Casimir inequalities for a spin-½ Heisenberg strip with five sites and one hexagon per cell

Each cell n ∈ ℤ has spins aₙ, bₙ, cₙ, dₙ and fₙ of length ½ (ħ = 1), and

H = Σₙ [aₙ·bₙ + fₙ·aₙ₊₁ + aₙ·cₙ + cₙ·aₙ₊₁ + bₙ·dₙ + dₙ·fₙ].

Bound the ground-state energy per cell, e, in exact rationals by adding angular momenta.

Bounds and percentage ranges are rounded outwards (lower ends down, upper ends up), but a fraction's decimal after ≈ is rounded to the nearest. The gap and percentages come from the printed bounds.

Averaged over n, let x = ⟨aₙ·bₙ + fₙ·aₙ₊₁⟩/2, y = ⟨aₙ·cₙ + cₙ·aₙ₊₁⟩/2 and z = ⟨bₙ·dₙ + dₙ·fₙ⟩/2, so that e = 2x + 2y + 2z. A block here is two groups of spins, with one coupling inside each and one between them. The pairs in a group of total length A add up to [A(A + 1) − Σs(s + 1)]/2, and groups of lengths A ≥ B have a scalar product in [−B(A + 1), AB]. A block's lowest level, averaged over its images under the lattice's symmetries, is a linear inequality on the means, and a linear program combines these.

Single bonds give x ≥ −3/4, y ≥ −3/4 and z ≥ −3/4, so e ≥ −3/2 − 3/2 − 3/2 = −9/2 = −4.5.

Blocks of three spins:
- a₂·(f₁ + b₂) ≥ −½×(1 + 1), so x ≥ −1/2 (the last optimum had −3/4).
- c₁·(a₁ + a₂) ≥ −½×(1 + 1), so y ≥ −1/2 (was −3/4).
- d₁·(b₁ + f₁) ≥ −½×(1 + 1), so z ≥ −1/2 (was −3/4).
Then e = 2x + 2y + 2z ≥ −1 − 1 − 1 = −3. An optimal point is x = −1/2, y = −1/2, z = −1/2.

Blocks of four spins:
- a₂·(f₁ + b₂ + c₂) ≥ −½×(3/2 + 1), so 2x + y ≥ −5/4 (was −3/2).
- a₂·(c₁ + f₁ + c₂) ≥ −½×(3/2 + 1), so x + 2y ≥ −5/4 (was −3/2).
Then e = (2/3)(2x + y) + (2/3)(x + 2y) + 2z ≥ −5/6 − 5/6 − 1 = −8/3 ≈ −2.6667. An optimal point is x = −5/12, y = −5/12, z = −1/2.

Blocks of five spins:
- a₂·(c₁ + f₁ + b₂ + c₂) ≥ −½×(2 + 1), so x + y ≥ −3/4 (was −5/6).
Then e = 2(x + y) + 2z ≥ −3/2 − 1 = −5/2 = −2.5. An optimal point is x = −1/2, y = −1/4, z = −1/2. Such blocks of six gain nothing in x, y and z alone.

All two-group blocks of up to six among seven consecutive spins (ordered a₁, b₁, c₁, d₁, f₁, a₂, …), with 19 unknowns, stay at −5/2.

From above, take products of blocks in which two groups at full length are coupled to their least total spin. The projection theorem gives the moments, and a bond between blocks has their product. Periods of 1 and 2 cells were searched.
- Single spins, repeated every cell: point a₁, d₁ up and b₁, c₁, f₁ down. Then x = −1/4, y = −1/4 and z = −1/4, so e ≤ −3/2 = −1.5.
- Pairs: nothing lower was found.
- Up to five spins, repeated every two cells: couple b₁ + f₁ (spin 1) with d₁ to total spin ½, pointing down, so that, for example, ⟨b₁·d₁⟩ = −1/2, ⟨bᶻ₁⟩ = −1/3 and ⟨dᶻ₁⟩ = 1/6; likewise d₂ + a₃ with f₂, pointing up; couple c₁ + b₂ + c₂ (spin 3/2) with a₂ to total spin 1, pointing down, so that, for example, ⟨c₁·a₂⟩ = −5/12, ⟨cᶻ₁⟩ = −5/12 and ⟨aᶻ₂⟩ = 1/4. Then x = (−1/9 − 5/12 − 1/12 − 1/2)/4 = −5/18, y = (−2×5/36 − 2×5/12)/4 = −5/18 and z = (−3×1/2 − 5/36)/4 = −59/144, so e ≤ −139/72 ≈ −1.9306.

Numerically, locally translation-invariant density matrices on 11 spins certify e ≥ −2.350 (0.9 s for the best cluster tried), and a matrix-product state of bond dimension 32 certifies e ≤ −2.327 (0.8 s). The gap between the rational bounds −5/2 and −139/72 is 0.569, about 24% of |e| ≈ 2.327. By the numerical bounds, the rational lower bound's own error is 26 to 31% of that gap.

The matrix-product state has x = −0.325, y = −0.364 and z = −0.474 (uncertified). Its excess over −5/2 is the sum of each inequality's slack times its multiplier:

inequality | slack | multiplier | product
x + y ≥ −3/4 | 0.061 | 2 | 0.122
z ≥ −1/2 | 0.026 | 2 | 0.052

These products, from the rounded means, add up to 0.174.